Free energy of the spin-½ XYZ model on the bow-tie lattice with two types of bond at T = 8

The infinite bow-tie lattice has sites A and B in each cell (x,y). With a bare letter meaning cell 0, the bonds of type 1 are the translates of A–B, A–B(−1,0), A–B(0,−1) and A–B(−1,−1); those of type 2 are the translates of A–A(1,0). Each site has Pauli matrices X, Y, Z, and H is the sum of −XᵢXⱼ − 2 YᵢYⱼ − 3 ZᵢZⱼ over bonds of type 1 and −(1/2) XᵢXⱼ − YᵢYⱼ − (3/2) ZᵢZⱼ over bonds of type 2. Bound f = −T ln tr e^(−H/T) per site.

Bounds are rounded outwards (lower ones down, upper ones up). Gaps and their scale Δ come from the printed numbers, and Δ is rounded up.

Cover the lattice with copies of a tile of N sites. The product of their Gibbs states gives Nf ≤ −T ln tr e^(−H_tile/T) + ⟨cut bonds⟩ (Gibbs–Bogoliubov). For a lower bound, put bonds related by H's symmetries in one class, and divide each coupling in the tile by the share of its class that the tiles keep. H is then the mean of that tiling's symmetric images, and as f is concave in H, Nf is at least the scaled tile's free energy.

The tile 1 = A, 2 = B has these levels.
even number of ↓: on ↑↑, ↓↓, [−3, 1; 1, −3] gives −4, −2
odd number of ↓: on ↑↓, ↓↑, [3, −3; −3, 3] gives 0, 6
The trace is e^(1/2) + e^(1/4) + 1 + e^(−3/4) ≈ 4.4051, and the cut bonds average zero, so f ≤ −5.9310. It lacks a class of bond, and so gives no lower bound.

The tile 1 = B(0,−1), 2 = A, 3 = B, 4 = A(1,0), repeated by (2,0) and (1,1), has these levels.
even number of ↓: the characteristic polynomial has the factor E³ + 3E² − 222E − 864, and the levels are −14.300, (−3 − √577)/2, −3.960, 0, 3 (×2), (−3 + √577)/2, 15.259
odd number of ↓: −1 − √65, (−1 − √65)/2, −2, −1, 3 (×2), (−1 + √65)/2, −1 + √65
With them unrounded, the trace is e^(1.79) + e^(1.69) + e^(1.13) + e^(0.57) + e^(0.49) + … ≈ 25.534, so f ≤ −6.4800. Scaling 1–2, 2–3, 1–4, 2–4, 3–4 by 2 makes the trace e^(3.57) + e^(3.38) + e^(2.27) + e^(1.13) + e^(0.99) + … ≈ 86.924, so f ≥ −8.9301.

These are the bounds from the tiles found to keep the most squared coupling, with times that leave out that search.
N | bonds kept | f ≥ | f ≤ | time
2 | 1 of 5 | – | −5.9310 | <0.01 s
4 | 5 of 10 | −8.9301 | −6.4800 | <0.01 s
6 | 8 of 15 | −8.6007 | −6.5599 | 0.02 s
8 | 12 of 20 | −8.4189 | −6.6749 | 0.04 s
10 | 16 of 25 | −8.2809 | −6.7245 | 0.4 s

Now order the sites by y, then x, then letter. Give each a shield, a few earlier sites, and let h be its bonds to earlier sites. By strong subadditivity, f is at least the mean over sites of ⟨h⟩ − T[S(site and shield) − S(shield)]. Each term alone is at least −T ln λmax(R), where R is e^(−h/T) traced over the site.
A has the earlier neighbours B(−1,0), A(−1,0), B(0,−1), B(−1,−1), and R spans 2.048 to 4.235. Its shield then grows by B(1,−1).
B has the earlier neighbour A, and R = 2.203. Its shield then grows by B(−1,0), B(1,−1), B(0,−1), B(2,−1).
So −4 ln(4.235 × 2.203) gives f ≥ −8.94. The Markov entropy decomposition instead minimizes that mean over density matrices that agree wherever their images under H's symmetries overlap, with shields grown to k sites. Its gap to the best tiling's f ≤ −6.7245 is given relative to Δ = 2.11, the most that the best lower bound lets f lie below −T ln 2.
k | unknown averages | f ≥ | gap/Δ | time
1 | 114 | −8.2656 | 73% | 0.2 s
2 | 114 | −7.9792 | 59% | 0.1 s
3 | 138 | −7.9286 | 57% | 0.1 s
4 | 174 | −7.7514 | 49% | 0.2 s
5 | 858 | −7.6512 | 44% | 6 s

These are some uncertified averages in the density matrices that attain those bounds.
average | k = 1 | k = 2 | k = 5
⟨XX⟩ on A, B | −0.009 | −0.003 | 0.006
⟨YY⟩ on A, B | 0.205 | 0.193 | 0.153
⟨ZZ⟩ on A, B | 0.610 | 0.564 | 0.566
⟨XX⟩ on A, A(1,0) | 0.009 | 0.005 | 0.010
⟨YY⟩ on A, A(1,0) | 0.188 | 0.172 | 0.122
⟨ZZ⟩ on A, A(1,0) | 0.501 | 0.584 | 0.592
⟨ZZ⟩ on B(−1,0), B(0,−1) | 0.813 | 0.565 | 0.440
⟨ZZ⟩ on B(−1,0), B(−1,−1) | 0.821 | 0.724 | 0.433
⟨ZZ⟩ on A(−1,0), B(0,−1) | 0.634 | 0.758 | 0.564

With translations as the only lattice symmetry, k = 4 gives −7.7735. For comparison, the high-temperature series −T ln 2 − (119/8)T⁻¹ − (45/8)T⁻² + (9299/192)T⁻³ is no bound. It is set beside the bounds on f here.
T | k = 4 ≥ | tiles ≤ | series
32 | −22.691 | −22.481 | −22.650
16 | −12.141 | −11.690 | −12.030
8 | −7.752 | −6.724 | −7.398
4 | −6.859 | −4.941 | −6.086
2 | −6.837 | −4.573 | −4.176